The scattering length of the tail 1/r⁴ + 1/r⁵ outside a hard core in the s wave, bounded by its Born series

In the continuum in three dimensions, H = −∇² + g v(r) (ħ = 1, mass ½), with v(r) = 1/r⁴ + 1/r⁵ outside a hard core at r = 1, where the wavefunction vanishes. At zero energy and ℓ = 0 the radial function R approaches 1 − a/r. How tightly do N Born terms confine a at g = −3.9 and g = 40, and what changes with v divided by r²?

Bounds are rounded outwards (lower ones down, upper ones up), as is the limit on the eigenvalues x, but coefficients in formulas go to the nearest. Percentages, except shares of μ, come from the printed numbers.

Expand r R = Σ(−g)ⁿfₙ from the free solution f₀ = r − 1. Later orders are bounded and solve −fₙ₊₁″ = v fₙ with fₙ₊₁(1) = 0. Then a = 1 + m₀g − m₁g² + m₂g³ − …, with mₙ = fₙ₊₁(∞).

v f₀ = 1/r³ − 1/r⁵
f₁ = 5/12 − 1/(2r) + 1/(12r³)
m₀ = 5/12 ≈ 0.4166667
v f₁ = 5/(12r⁴) − 1/(12r⁵) − 1/(2r⁶) + 1/(12r⁷) + 1/(12r⁸)
f₂ = 71/1680 − 5/(72r²) + 1/(144r³) + 1/(40r⁴) − 1/(360r⁵) − 1/(504r⁶)
m₁ = 71/1680 ≈ 0.04226190
v f₂ = 71/(1680r⁴) + 71/(1680r⁵) − 5/(72r⁶) − 1/(16r⁷) + 23/(720r⁸) + 1/(45r⁹) − 1/(210r¹⁰) − 1/(504r¹¹)
f₃ = 1103/181440 − 71/(10080r²) − 71/(20160r³) + 1/(288r⁴) + 1/(480r⁵) − 23/(30240r⁶) − 1/(2520r⁷) + 1/(15120r⁸) + 1/(45360r⁹)
m₂ = 1103/181440 ≈ 0.006079145
m₃ ≈ 0.0009167610, m₄ = 351037/2514758400, m₅ ≈ 0.00002130184, m₆ ≈ 3.252429×10⁻⁶

These are moments of a positive measure μ on the eigenvalues x of the Birman–Schwinger kernel K = √v (−∇²)⁻¹ √v, and a − 1 = ∫ g dμ/(1 + gx). Here Tr K = 1/4 = 0.25 and Tr K² = 127/5040 ≈ 0.025198, which exceeds each x², so 0 < x < 1/6.2. For g > −6.2, Jensen's inequality for dμ shows that 1 + (5g/12)/(1 + 71g/700) is below a for repulsion and above it for attraction. For x dμ it gives a ≤ 1 + 5g/12 − (71g²/1680)/(1 + 1103g/7668). For (1 − 6.2x)dμ, whose mean is (m₁ − 6.2m₂)/(m₀ − 6.2m₁) = 4147/140292, it gives a ≥ 1 + 0.189344g/(1 + 4147g/140292) + 0.227323g/(1 + 5g/31). With m₀m₂ − m₁² = 28459/38102400, m₀m₃ − m₁m₂ = 389399/3113510400 and m₁m₃ − m₂² ≈ 1.7881×10⁻⁶, the two-point Gauss rule sharpens the first formula to 1 + (5g/12 + 0.0275077g²)/(1 + 0.167447g + 0.00239396g²). Decimals are shown rounded, while these formulas, the Born sums and the bounds use unrounded ones. The tables use such rules for N moments, fixing nodes at the ends of the range as needed (Radau, Lobatto), and gaps are relative to a − 1 as found by direct integration.

At g = −3.9 the sector has no bound state, since 3.9 < 6.2:
N | Born sum | lower | upper | gap
1 | −0.6250 | −3.39 | −0.62 | 88%
2 | −1.268 | −2.36 | −1.68 | 22%
3 | −1.628 | −2.225 | −2.089 | 4.3%
4 | −1.840 | −2.180 | −2.1473 | 1.0%
5 | −1.966 | −2.1567 | −2.15156 | 0.16%
6 | −2.041 | −2.15205 | −2.1517505 | 0.0095%
7 | −2.086 | −2.1517665 | −2.15175666 | 0.00031%
Direct integration (uncertified) gives −2.15175681, so the four-term sum misses by 9.9% and the Gauss rule by 0.14%.

At g = 40 the series diverges, its radius being below m₀/m₁ ≈ 9.859:
N | Born sum | lower | upper | gap
1 | 17.67 | 3.23 | 17.7 | 261%
2 | −49.95 | 4.29 | 8.60 | 78%
3 | 339.1 | 5.69 | 7.66 | 35%
4 | −2008 | 6.26 | 7.18 | 17%
5 | 12290 | 6.33 | 6.626 | 5.3%
6 | −74970 | 6.540 | 6.611 | 1.3%
7 | 457900 | 6.543 | 6.5565 | 0.24%
Direct integration (uncertified) gives 6.5542, so the upper bound has 68% of the slack at N = 4.

With v divided by r²:
v f₀ = 1/r⁵ − 1/r⁷
f₁ = 1/20 − 1/(12r³) + 1/(30r⁵)
m₀ = 1/20 = 0.05
v f₁ = 1/(20r⁶) + 1/(20r⁷) − 1/(12r⁹) − 1/(12r¹⁰) + 1/(30r¹¹) + 1/(30r¹²)
f₂ = 73/33264 − 1/(400r⁴) − 1/(600r⁵) + 1/(672r⁷) + 1/(864r⁸) − 1/(2700r⁹) − 1/(3300r¹⁰)
m₁ = 73/33264 ≈ 0.002194565
v f₂ = 73/(33264r⁶) + 73/(33264r⁷) − 1/(400r¹⁰) − 1/(240r¹¹) − 1/(600r¹²) + 1/(672r¹³) + 1/(378r¹⁴) + 17/(21600r¹⁵) − 1/(1485r¹⁶) − 1/(3300r¹⁷)
f₃ = 24821/216216000 − 73/(665280r⁴) − 73/(997920r⁵) + 1/(28800r⁸) + 1/(21600r⁹) + 1/(66000r¹⁰) − 1/(88704r¹¹) − 1/(58968r¹²) − 17/(3931200r¹³) + 1/(311850r¹⁴) + 1/(792000r¹⁵)
m₂ = 24821/216216000 ≈ 0.0001147972
m₃ ≈ 6.160066×10⁻⁶
Now Tr K = 1/12 ≈ 0.083333 and Tr K² = 23/7425 ≈ 0.0030976, so 0 < x < 1/17.9. For g > −17.9, 1 + 0.0139788g/(1 + 0.0130345g) + 0.0360212g/(1 + 10g/179) ≤ a ≤ 1 + g/20 − (73g²/33264)/(1 + 24821g/474500). At g = −3.9 that is 0.762945 ≤ a ≤ 0.763066, around the integrated 0.76300630, a gap of 0.051% instead of 4.3%. The Gauss rule 1 + (g/20 + 0.000840536g²)/(1 + 0.0607020g + 0.000368345g²) gives a ≤ 0.76300713. Numerically, the largest x is 1/18.52 instead of 1/6.548, and its share of μ 78% instead of 62%.